Three lower bounds compared for a Morse-like well

(a) A particle on the line has H = −d²/dx² + V with V = 9e^(−4x) − e^(−2x) − 10e^(−x) (ħ²/2m = 1). E₀ is its lowest energy. Bound E₀ by a solvable potential, by a factorization and by Temple's inequality.
(b) As in (a), with V = 9e^(−4x) − 2e^(−2x) − 10e^(−x).

Bounds are rounded outwards (lower ones down, upper ones up), and energy variances are rounded up. Gaps, percentages and ratios of misses come from the rounded numbers as printed.

(a) Put y = e^(−x) > 0, so that y′ = −y and V = 9y⁴ − y² − 10y.

The Morse potential V₀ = 169y²/16 − 117y/8 has levels eₙ = −(7/4 − n)² for n < 7/4, and a continuum from 0. Since
  V − V₀ + 1/3 = 9y⁴ − 185y²/16 + 37y/8 + 1/3 = (y − 2/3)²(9y² + 12y + 47/128) + (9/128)(y − 14/9)² ≥ 0
min–max gives E₀ ≥ −49/16 − 1/3 = −163/48.

For real W(x), integrating ‖ψ′ + Wψ‖² by parts gives H = A†A + U, with A = d/dx + W and U = V + W′ − W². As A†A ≥ 0, E₀ ≥ inf U, and a number lies under U if the difference can be written with no negative term. With W = by² + a, U = (9 − b²)y⁴ − (2ab + 2b + 1)y² − 10y − a², and inf U is largest near a = 0.791 and b = −3.00. For W = 1 − 3y²,
  W′ = 6y² and W² = 9y⁴ − 6y² + 1
  U = 11y² − 10y − 1
  U + 36/11 = 11y² − 10y + 25/11 = 11(y − 5/11)² ≥ 0
so E₀ ≥ −36/11 > −3.28.

Let E₁ be the bottom of the rest of the spectrum. The Morse potential V₀ = 289y²/25 − 391y/25 has levels eₙ = −(9/5 − n)² for n < 9/5, and a continuum from 0. Since
  V − V₀ + 1/8 = 9y⁴ − 314y²/25 + 141y/25 + 1/8 = y(y − 7/10)²(9y + 63/5) + (67/100)(y − 2/5)² + y/500 + 89/5000 ≥ 0
min–max gives E₁ ≥ −16/25 − 1/8 = −153/200 > −4/5. If E₁ ≥ ρ, then (H − E₀)(H − ρ) ≥ 0, so a state of mean energy η < ρ and variance σ² gives Temple's bounds η − σ²/(ρ − η) ≤ E₀ ≤ η.

For ψ = φ = y³ e^(−6y), (H + 9)ψ = (9y⁴ − 37y² + 32y)φ. Averaging over the normalized φ², ⟨yⁿ⁺¹⟩/⟨yⁿ⟩ = (n + 6)/12, so ⟨y⟩ = 1/2, ⟨y²⟩ = 7/24, ⟨y³⟩ = 7/36, ⟨y⁴⟩ = 7/48, ⟨y⁵⟩ = 35/288, ⟨y⁶⟩ = 385/3456 and ⟨y⁸⟩ = 5005/41472. Then
  (ψ, (H + 9)ψ) = ⟨9y⁴ − 37y² + 32y⟩ = 21/16 − 259/24 + 16 = 313/48
  ‖(H + 9)ψ‖² = ⟨81y⁸ − 666y⁶ + 576y⁵ + 1369y⁴ − 2368y³ + 1024y²⟩ = 5005/512 − 14245/192 + 70 + 9583/48 − 4144/9 + 896/3 = 200221/4608
so η = −9 + 313/48 = −119/48 and σ² = 200221/4608 − (313/48)² = 4283/4608. Thus E₀ ≥ −119/48 − (4283/4608)/(−4/5 + 119/48) > −3.04.

So −3.04 ≤ E₀ ≤ −2.47, a gap of 22% of the binding energy. Numerically (uncertified) E₀ ≈ −2.588. On the same scale the lower bounds −3.40, −3.28 and −3.04 miss it by 31%, 27% and 17%, and the upper by 4.6%. Here Temple's inequality comes 0.692/0.452 ≈ 1.5 times closer than the factorization.

(b) Put y = e^(−x) > 0, so that y′ = −y and V = 9y⁴ − 2y² − 10y.

The Morse potential V₀ = 256y²/25 − 368y/25 has levels eₙ = −(9/5 − n)² for n < 9/5, and a continuum from 0. Since
  V − V₀ + 267/500 = 9y⁴ − 306y²/25 + 118y/25 + 267/500 = (y − 7/10)²(9y² + 63y/5 + 131/1300) + (289/325)(y − 251/340)² ≥ 0
min–max gives E₀ ≥ −81/25 − 267/500 = −1887/500.

With W = by² + a, U = (9 − b²)y⁴ − (2ab + 2b + 2)y² − 10y − a², and inf U is largest near a = 0.876 and b = −3.00. For W = 1 − 3y²,
  W′ = 6y² and W² = 9y⁴ − 6y² + 1
  U = 10y² − 10y − 1
  U + 7/2 = 10y² − 10y + 5/2 = 10(y − 1/2)² ≥ 0
so E₀ ≥ −7/2 = −3.5.

The Morse potential V₀ = 1089y²/100 − 396y/25 has levels eₙ = −(19/10 − n)² for n < 19/10, and a continuum from 0. Since
  V − V₀ + 1/8 = 9y⁴ − 1289y²/100 + 146y/25 + 1/8 = (y − 7/10)²(9y² + 63y/5 + 25/98) + 104y²/1225 + 81y/3500 ≥ 0
min–max gives E₁ ≥ −81/100 − 1/8 = −187/200 > −1.

For ψ = φ = y^(5/2) e^(−5y), (H + 25/4)ψ = (9y⁴ − 27y² + 20y)φ. Averaging over the normalized φ², ⟨yⁿ⁺¹⟩/⟨yⁿ⟩ = (n + 5)/10, so ⟨y⟩ = 1/2, ⟨y²⟩ = 3/10, ⟨y³⟩ = 21/100, ⟨y⁴⟩ = 21/125, ⟨y⁵⟩ = 189/1250, ⟨y⁶⟩ = 189/1250 and ⟨y⁸⟩ = 6237/31250. Then
  (ψ, (H + 25/4)ψ) = ⟨9y⁴ − 27y² + 20y⟩ = 189/125 − 81/10 + 10 = 853/250
  ‖(H + 25/4)ψ‖² = ⟨81y⁸ − 486y⁶ + 360y⁵ + 729y⁴ − 1080y³ + 400y²⟩ = 505197/31250 − 45927/625 + 6804/125 + 15309/125 − 1134/5 + 120 = 399597/31250
so η = −25/4 + 853/250 = −1419/500 and σ² = 399597/31250 − (853/250)² < 1.15. Thus E₀ ≥ −1419/500 − 1.15/(−1 + 1419/500) > −3.464.

So −3.464 ≤ E₀ ≤ −2.838, a gap of 22% of the binding energy. Numerically (uncertified) E₀ ≈ −2.8789. On the same scale the lower bounds −3.774, −3.500 and −3.464 miss it by 31%, 22% and 20%, and the upper by 1.4%.